A wire network of seven cells at flux 3/8 per square

· · 1 2 3
4 5 6 · ·
7 · · · ·

Equal digits mark the unit squares of one cell, and thin wires follow the cells' outlines. With f = 3/8 flux quanta per square, bound the lowest eigenvalue λ of (−i d/ds − a)², where a is the vector potential along a wire and junctions are Kirchhoff. In a superconductor, λ sets the Little–Parks shift of Tc.

Bounds are rounded outwards (lower ones down, upper ones up). Percentages come from the printed bounds.

From the picture's lower left corner, the junctions are at A(3, 3), B(4, 3), C(1, 2), D(2, 2), E(3, 2), F(4, 2), G(0, 1), H(1, 1), I(2, 1). A ring of length P whose flux is δ from an integer costs at least (2πδ/P)². Share out each wire's kinetic energy among rings:

cells enclosed | wires | P | flux | level | share | share×level ≥
1 | AD AE DE | 4 | 3/8 | 9π²/256 | 1/2 | 0.173
2 | AB AE BF EF | 4 | 3/8 | 9π²/256 | 1/2 | 0.173
3 | BF BF′ | 4 | 3/8 | 9π²/256 | 1/2 | 0.173
4 | CG CH GH | 4 | 3/8 | 9π²/256 | 1/2 | 0.173
5 | CD CH DI HI | 4 | 3/8 | 9π²/256 | 1/2 | 0.173
6 | DE DI EI | 4 | 3/8 | 9π²/256 | 1/2 | 0.173
7 | GH GH′ | 4 | 3/8 | 9π²/256 | 1/2 | 0.173
1, 2, 3, 4, 5, 6, 7 | AB AD BF′ CD CG EF EI GH′ HI | 16 | 21/8 | 9π²/4096 | 1/2 | 0.010

No wire's shares may exceed 1 in all, and each wire collects share×level from every ring through it. The phase θ is for later.

wire | cells beside it | ℓ | θ = 2πf∫x dy | share used | cost per probability
AB | 2 | 1 | 0 | 1 | 0.173 + 0.010 = 0.183
AD | 1 | 2 | −3π/2 | 1 | 0.173 + 0.010 = 0.183
AE | 1, 2 | 1 | −9π/4 | 1 | 0.173 + 0.173 = 0.346
BF | 2, 3 | 1 | −3π | 1 | 0.173 + 0.173 = 0.346
BF′ | 3 | 3 | −15π/4 | 1 | 0.173 + 0.010 = 0.183
CD | 5 | 1 | 0 | 1 | 0.173 + 0.010 = 0.183
CG | 4 | 2 | 0 | 1 | 0.173 + 0.010 = 0.183
CH | 4, 5 | 1 | −3π/4 | 1 | 0.173 + 0.173 = 0.346
DE | 1, 6 | 1 | 0 | 1 | 0.173 + 0.173 = 0.346
DI | 5, 6 | 1 | −3π/2 | 1 | 0.173 + 0.173 = 0.346
EF | 2 | 1 | 0 | 1 | 0.173 + 0.010 = 0.183
EI | 6 | 2 | −9π/4 | 1 | 0.173 + 0.010 = 0.183
GH | 4, 7 | 1 | 0 | 1 | 0.173 + 0.173 = 0.346
GH′ | 7 | 3 | 3π/4 | 1 | 0.173 + 0.010 = 0.183
HI | 5 | 1 | 0 | 1 | 0.173 + 0.010 = 0.183

The cheapest wire bounds the whole, so λ ≥ 0.183, set by AB, AD, BF′, CD, CG, EF, EI, GH′ and HI. From above, London's trial state has constant modulus. If its phase winds (0, 1, 0, 0, 1, 0, 0) times around the cells, its loop currents 2πj obey Kirchhoff's equations, with lengths as resistances and winding − flux as the source:

4j₁ − j₂ − j₆ = −3/8
−j₁ + 4j₂ − j₃ = 1 − 3/8
−j₂ + 4j₃ = −3/8
4j₄ − j₅ − j₇ = −3/8
−j₄ + 4j₅ − j₆ = 1 − 3/8
−j₁ − j₅ + 4j₆ = −3/8
−j₄ + 4j₇ = −3/8

Thus j ≈ (−0.0860, 0.1187, −0.0641, −0.0955, 0.1105, −0.0876, −0.1176), and Σj×(right side) ≈ 0.3123. Times 4π², over the total length 22, this gives λ ≤ 0.5605. The windings (0, 1, 0, 1, 0, 0, 0) give the next-lowest value, 0.5782.

Solving on each wire gives an exact count. The levels below k² number Σ⌊kℓ/π⌋ plus the negative pivots of the Hermitian matrix with diagonal Σ cot kℓ and off-diagonals −Σexp(iθ)/sin kℓ.

Here every kℓ is below π, so only the pivots count.

k | pivots, A to I | count
0.6676 | 2.78, 1.14, 2.78, 2.41, 1.79, 0.487, 0.376, 1.66, 0.0033 | 0
0.6677 | 2.78, 1.14, 2.78, 2.41, 1.79, 0.486, 0.374, 1.66, −0.0030 | 1

The count gives 0.44568 ≤ λ ≤ 0.44583. The rings reach 41% of that upper bound, and London's exceeds it by 26%.

The three methods at this and other fields:

flux f | rings' bound, best shares | λ | London's bound | windings
1/12 | 0.0254 | 0.0389 to 0.0390 | 0.0391 | (0, 0, 0, 0, 0, 0, 0)
1/6 | 0.100 | 0.153 to 0.154 | 0.157 | (0, 0, 0, 0, 0, 0, 0)
1/4 | 0.214 | 0.311 to 0.312 | 0.352 | (0, 0, 0, 0, 0, 0, 0)
1/3 | 0.145 | 0.415 to 0.416 | 0.538 | (0, 1, 0, 0, 1, 0, 0)
3/8 | 0.186 | 0.44568 to 0.44583 | 0.561 | (0, 1, 0, 0, 1, 0, 0)
5/12 | 0.214 | 0.459 to 0.460 | 0.551 | (0, 1, 0, 1, 0, 1, 0)
1/2 | 0.327 | 0.483 to 0.484 | 0.555 | (0, 1, 0, 1, 0, 1, 0)